Superlattice of three kinds of layer, with ε₁, ε₂, ε₃, ε₄, ε₅, ε₆ and ε₇

An infinite stack has layers of kinds A, B and C. A bracket is 1 if the layers that end at i match it, forwards or backwards, and 0 otherwise, where a dot matches any layer. The energy is the sum over i of w = ε₁[B] + ε₂[C] + ε₃[AB] + ε₄[AC] + ε₅[BC] + ε₆[A.B] + ε₇[BAC]. Bound the least energy per layer, E₀, over all sequences, for (ε₁, ε₂, ε₃, ε₄, ε₅, ε₆, ε₇) = (−2, −6, −2, −5, −4, −3, 2), (5, 3, −8, −4, −6, 2, −5) and (−3, 1, −1, 3, 1, −1, 1).

A sequence is a walk v → v′ on 9 states, the last two symbols, and w(x) is the cost of appending x. For any function u, u(v′) − u(v) telescopes, so E₀ ≥ min [w + u(v′) − u(v)] over all steps. Any cycle's mean cost is an upper bound, and the best u reaches the minimum mean cycle.

For (−2, −6, −2, −5, −4, −3, 2), no step is cheaper than appending C to AA, so E₀ ≥ −6 − 5 = −11. Let fₖ(v) = min [w + fₖ₋₁(v′)], with f₀ = 0, be the least cost of k steps from v.

v | w(A) | w(B) | w(C) | f₁ | f₂ | f₃ | f₄
AA | 0 | −7 | −11 | −11 | −20 | −30 | −38
AB | −2 | −5 | −10 | −10 | −18 | −29 | −38
AC | −5 | −9 | −6 | −9 | −19 | −27 | −38
BA | −3 | −4 | −9 | −9 | −18 | −28 | −36
BB | −5 | −2 | −10 | −10 | −18 | −29 | −38
BC | −8 | −6 | −6 | −8 | −19 | −28 | −38
CA | 0 | −2 | −11 | −11 | −20 | −30 | −38
CB | −2 | −2 | −10 | −10 | −18 | −29 | −38
CC | −5 | −6 | −6 | −6 | −16 | −25 | −35

Cutting the walk into free pieces of k steps gives E₀ ≥ min fₖ/k = −11, −10, −10, −19/2. Karp's algorithm finds the cycle (ACBC), which gives E₀ ≤ −19/2, leaving gaps of 16%, 5.3%, 5.3%, 0. Gaps are relative to the full range of the energy per layer, from the minimum to the maximum mean cycle, 19/2. Take u = min [fₖ + (19/2)k] over k = 0 to 4. Then no excess Δ = w + u(v′) − u(v) + 19/2 is negative:

v | u | Δ(A) | Δ(B) | Δ(C)
AA | −3/2 | 19/2 | 7/2 | 0
AB | −1/2 | 8 | 9/2 | 0
AC | 0 | 3 | 0 | 7/2
BA | 0 | 5 | 5 | 1/2
BB | −1/2 | 5 | 15/2 | 0
BC | 0 | 0 | 3 | 7/2
CA | −3/2 | 19/2 | 17/2 | 0
CB | −1/2 | 8 | 15/2 | 0
CC | 0 | 3 | 3 | 7/2

Δ vanishes along BC → CA → AC → CB → BC, which repeats (ACBC), so E₀ = (ε₁ + 2ε₂ + 2ε₄ + 2ε₅ + 2ε₆)/4 = −19/2. No other cycle ties. A cheapest fault, …(ACBC) BC (ACBC)…, pays 3 on BC → CB. Now vary ε₄ alone. As E₀ is concave, certificates at the crossings and limits (not shown) prove the whole table.

a ground state | E₀ | range
(AC) | ε₄ − 3 | ε₄ ≤ −8
(ACBC) | (ε₄ − 14)/2 | −8 ≤ ε₄ ≤ −2
(BC) | −8 | ε₄ ≥ −2

For (5, 3, −8, −4, −6, 2, −5), no step is cheaper than appending A to AB, so E₀ ≥ −8.

v | w(A) | w(B) | w(C) | f₁ | f₂ | f₃ | f₄
AA | 0 | −1 | −1 | −1 | −9 | −15 | −21
AB | −8 | 7 | −3 | −8 | −14 | −19 | −26
AC | −4 | 1 | 3 | −4 | −12 | −20 | −26
BA | 2 | −3 | −6 | −6 | −11 | −18 | −26
BB | −6 | 5 | −3 | −6 | −12 | −17 | −24
BC | −2 | −1 | 3 | −2 | −10 | −18 | −24
CA | 0 | −8 | −1 | −8 | −16 | −22 | −27
CB | −8 | 5 | −3 | −8 | −14 | −19 | −26
CC | −4 | −1 | 3 | −4 | −12 | −20 | −26

So E₀ ≥ min fₖ/k = −8, −8, −22/3, −27/4. Karp's algorithm finds the cycle (ABAC), which gives E₀ ≤ −13/2, leaving gaps of 13%, 13%, 7.2%, 2.2%. Gaps are relative to the full range, 23/2. Take u = min [fₖ + (13/2)k] over k = 0 to 4. Then no excess Δ = w + u(v′) − u(v) + 13/2 is negative:

v | u | Δ(A) | Δ(B) | Δ(C)
AA | 0 | 13/2 | 4 | 5
AB | −3/2 | 0 | 15 | 5
AC | −1/2 | 0 | 13/2 | 19/2
BA | 0 | 17/2 | 2 | 0
BB | 0 | 1/2 | 23/2 | 7/2
BC | 0 | 3/2 | 4 | 9
CA | −3 | 19/2 | 0 | 8
CB | −3/2 | 0 | 13 | 5
CC | −1/2 | 0 | 9/2 | 19/2

Δ vanishes along AC → CA → AB → BA → AC, which repeats (ABAC), so E₀ = (ε₁ + ε₂ + 2ε₃ + 2ε₄ + 2ε₇)/4 = −13/2. No other cycle ties. A cheapest fault, …(ABAC) ABABAC (ABAC)…, pays 2 on BA → AB. Now vary ε₃ alone.

a ground state | E₀ | range
(AB) | (5 + 2ε₃)/2 | ε₃ ≤ −10
(ABAC) | (ε₃ − 5)/2 | −10 ≤ ε₃ ≤ 0
(AC) | −5/2 | ε₃ ≥ 0

For (−3, 1, −1, 3, 1, −1, 1), no step is cheaper than appending B to AA, so E₀ ≥ −3 − 1 − 1 = −5.

v | w(A) | w(B) | w(C) | f₁ | f₂ | f₃ | f₄
AA | 0 | −5 | 4 | −5 | −9 | −12 | −15
AB | −1 | −4 | 2 | −4 | −7 | −10 | −14
AC | 3 | −3 | 1 | −3 | −6 | −9 | −12
BA | −1 | −4 | 5 | −4 | −8 | −11 | −14
BB | −2 | −3 | 2 | −3 | −6 | −10 | −13
BC | 2 | −2 | 1 | −2 | −5 | −8 | −11
CA | 0 | −3 | 4 | −3 | −7 | −10 | −13
CB | −1 | −3 | 2 | −3 | −6 | −9 | −13
CC | 3 | −2 | 1 | −2 | −5 | −8 | −11

So E₀ ≥ min fₖ/k = −5, −9/2, −4, −15/4. Karp's algorithm finds the cycle (ABB), which gives E₀ ≤ −10/3, leaving gaps of 24%, 17%, 9.8%, 6.1%. Gaps are relative to the full range, 41/6. Take u = min [fₖ + (10/3)k] over k = 0 to 4. Then no excess Δ = w + u(v′) − u(v) + 10/3 is negative:

v | u | Δ(A) | Δ(B) | Δ(C)
AA | −7/3 | 10/3 | 0 | 29/3
AB | −2/3 | 5/3 | 0 | 6
AC | 0 | 6 | 1/3 | 13/3
BA | −4/3 | 4/3 | 0 | 29/3
BB | 0 | 0 | 1/3 | 16/3
BC | 0 | 5 | 4/3 | 13/3
CA | −1/3 | 4/3 | 0 | 23/3
CB | 0 | 1 | 1/3 | 16/3
CC | 0 | 6 | 4/3 | 13/3

Δ vanishes along BB → BA → AB → BB, which repeats (ABB), so E₀ = (2ε₁ + 2ε₃ + 2ε₆)/3 = −10/3. No other cycle ties. A cheapest fault, …(ABB) B (ABB)…, pays 1/3 on BB → BB. Now vary ε₃ alone.

a ground state | E₀ | range
(AB) | (2ε₃ − 3)/2 | ε₃ ≤ −7/2
(ABB) | (2ε₃ − 8)/3 | −7/2 ≤ ε₃ ≤ −1/2
(B) | −3 | ε₃ ≥ −1/2